Bounds on the magnetization of the extended Hubbard model of poly(o-phenylene)

An infinite chain of C6H4 units is modelled by one π orbital on each of the sites A, B, C, D, E, F (carbon). Each cell's bonds, with the far end's cell offset in brackets, are of five types:
  α: A–B, with t = 2.4
  β: A–F, B–C, with t = 2.4
  γ: C–D, E–F, with t = 2.4
  δ: D–E, with t = 2.4
  ζ: B–A(1), with t = 2.2
Coordination numbers are 3 for A and B, and 2 for C, D, E and F.

  H = Σ_bonds [−t T_ij + V q_i q_j] + Σ_sites (U/2) q_i²,

with T_ij = Σ_σ (c†_iσ c_jσ + h.c.) and q_i = n_i − 1. Here V = 2 and U = 8. Energies are in eV. There is n = 1 electron per site. Let m be twice the total Sᶻ per site, and e(m) the lowest energy per site at that m. How large can m be in a ground state, with and without a field term −b m?

Bounds are rounded outwards (lower ones down, upper ones up), the lines' intercepts down and trial values Φ up. Percentages come from the printed numbers, and the percentage of saturation is rounded up.

Lower bounds come from Anderson's argument. In a symmetry-averaged state equivalent terms have equal means, so one cell of H − 2bSᶻ has the same mean as any cluster operator h with the same total coefficient for each type of term. That mean is at least the lowest level of h over all particle numbers, or the sum of these if several clusters share h. The equivalent sites are A ~ B, C ~ F and D ~ E. The coefficients are optimized on the sites A0 D0 E0 F0 (I) and A0 B0 C0 A1 (II), and then on A0 B0 C0 D0 E0 F0 A1, there with T_ij and S_i·S_j allowed on further pairs (S_i the spin at i), in 5 s a point. Sites are named by position, so B1 is site B of cell 1. Upper bounds are from matrix-product states of bond dimension up to 56. The gap between the two is given relative to the energy 2.033 that the lowest trial state gains over uncorrelated sites, filled at random so as to minimize just the on-site terms. These have energy 0.

At m = 1/6, with sites numbered from 1 as listed, the coefficients on four sites, at b = 1.05, round to
  h on I = −2.4 T_14 − 4.8 T_34 − 2.4 T_23 − 0.34 q_1² + 7.1 q_4² + 0.72 q_2² + 7.28 q_3² + 0.79 q_1 q_4 + 4 q_3 q_4 + 2 q_2 q_3 − 1.7 Sᶻ_1 − 4.08 Sᶻ_4 − 1.05 Sᶻ_2 − 3.15 Sᶻ_3.
  h on II = −2.4 T_12 − 2.4 T_23 − 2.2 T_24 + 0.37 q_1² + 7.91 q_2² + 0.06 q_4² + 0.9 q_3² + 2 q_1 q_2 + 3.21 q_2 q_3 + 2 q_2 q_4 − 0.07 Sᶻ_1 − 2.41 Sᶻ_2 − 0.02 Sᶻ_4 − 0.12 Sᶻ_3.
With 0, 1, 2, … electrons the lowest levels are about 21.55, 2.00, −6.64, −8.90, −8.964, −8.90, −6.64, 2.00, 21.55 on I; 16.45, −1.01, −5.629, −5.618, −5.625, −5.618, −5.629, −1.01, 16.45 on II. The proved minima give e ≥ [−8.9643 − 5.6291 + 1.05]/6 ≥ −2.258. A separate certificate, not shown, has less rounded coefficients, and its own minima over all particle numbers give −2.257.

At m = 5/6, the coefficients on four sites, at b = 3.83, round to
  h on I = −4.57 T_14 − 4.8 T_34 − 2.4 T_23 + 0.05 q_1² + 6.61 q_4² + 1.1 q_2² + 6.9 q_3² − 3.17 q_1 q_4 + 4 q_3 q_4 + 2 q_2 q_3 − 3.4 Sᶻ_1 − 14.8 Sᶻ_4 − 2.92 Sᶻ_2 − 12.4 Sᶻ_3.
  h on II = −2.4 T_12 − 0.23 T_23 − 2.2 T_24 + 0.78 q_1² + 6.62 q_2² + 0.55 q_4² + 1.39 q_3² + 2 q_1 q_2 + 7.17 q_2 q_3 + 2 q_2 q_4 − 3.07 Sᶻ_1 − 6.05 Sᶻ_2 − 2.8 Sᶻ_4 − 0.52 Sᶻ_3.
The levels are about 17.49, −5.22, −14.72, −16.766, −16.768, −16.766, −14.72, −5.22, 17.49 on I; 20.51, −0.92, −5.35, −6.221, −6.220, −6.221, −5.35, −0.92, 20.51 on II. The proved minima give e ≥ [−16.7685 − 6.2214 + 3.83 × 5]/6 ≥ −0.640. A separate certificate with less rounded coefficients gives −0.639.

The table's other lower bounds, including all those on 7 sites, come from separate certificates that are not shown. Unless stated otherwise, what follows uses the better lower bound in each row. Full polarization is m = 1. Each certificate holds at every m, as a line of slope b below e(m).
m | lower bound, 4 sites | lower bound, 7 sites | upper bound | gap | the better bound's line
0 | −2.373 | −2.124 | −2.033 | 4.5% | −2.124
1/6 | −2.257 | −2.007 | −1.841 | 8.2% | −2.237 + 1.375m
1/3 | −2.039 | −1.760 | −1.607 | 7.5% | −2.288 + 1.583m
1/2 | −1.748 | −1.451 | −1.303 | 7.3% | −2.513 + 2.123m
2/3 | −1.248 | −1.094 | −0.959 | 6.6% | −2.535 + 2.161m
5/6 | −0.639 | −0.623 | −0.523 | 4.9% | −3.734 + 3.733m
The fully polarized state is a single product state, with e(1) = 0 exactly.

Without a field, no line may lie above a trial energy at the ground state's m. Here the state with m = 0 reaches −2.033, so m ≤ (−2.033 + 2.237)/1.375 ≤ 0.15. That is 15% of saturation at most. By convexity and spin reversal e(0) is the minimum, so full polarization costs at least 0.000 + 2.033 = 2.033 and at most 0.000 + 2.124 = 2.124 eV per site. To beat the state with m = 5/6, saturation needs b ≥ (0.000 + 0.523)/(1/6) ≥ 3.138.

In a field, m minimizes e − bm. A line a + sm and a trial value Φ of e − bm then require a + (s − b)m ≤ Φ.
  At b = 0.7 the state with m = 0 reaches −2.033, so m ≤ (−2.033 + 2.288)/(1.583 − 0.7) ≤ 0.29.
  At b = 1.5 the state with m = 1/3 reaches −2.107, so m ≤ (−2.107 + 2.535)/(2.161 − 1.5) ≤ 0.65.
  At b = 2.2 the state with m = 2/3 reaches −2.425, so m ≥ (−2.425 + 2.237)/(1.375 − 2.2) ≥ 0.22 and m ≤ (−2.425 + 3.734)/(3.733 − 2.2) ≤ 0.86.
  At b = 3 the state with m = 5/6 reaches −3.023, so m ≥ (−3.023 + 2.535)/(2.161 − 3) ≥ 0.58 and m ≤ (−3.023 + 3.734)/(3.733 − 3) ≤ 0.97.

Convexity also brackets the field that holds a given m between chords:
  m = 1/6: b ≥ (−2.007 + 2.033)/(1/6) ≥ 0.15 and b ≤ (−0.959 + 2.007)/0.5 ≤ 2.10
  m = 1/3: b ≥ (−1.760 + 2.033)/(1/3) ≥ 0.81 and b ≤ (−0.959 + 1.760)/(1/3) ≤ 2.41
  m = 1/2: b ≥ (−1.451 + 1.841)/(1/3) ≥ 1.17 and b ≤ (−0.523 + 1.451)/(1/3) ≤ 2.79
  m = 2/3: b ≥ (−1.094 + 1.607)/(1/3) ≥ 1.53 and b ≤ (0.000 + 1.094)/(1/3) ≤ 3.29
  m = 5/6: b ≥ (−0.623 + 1.303)/(1/3) ≥ 2.04 and b ≤ (0.000 + 0.623)/(1/6) ≤ 3.74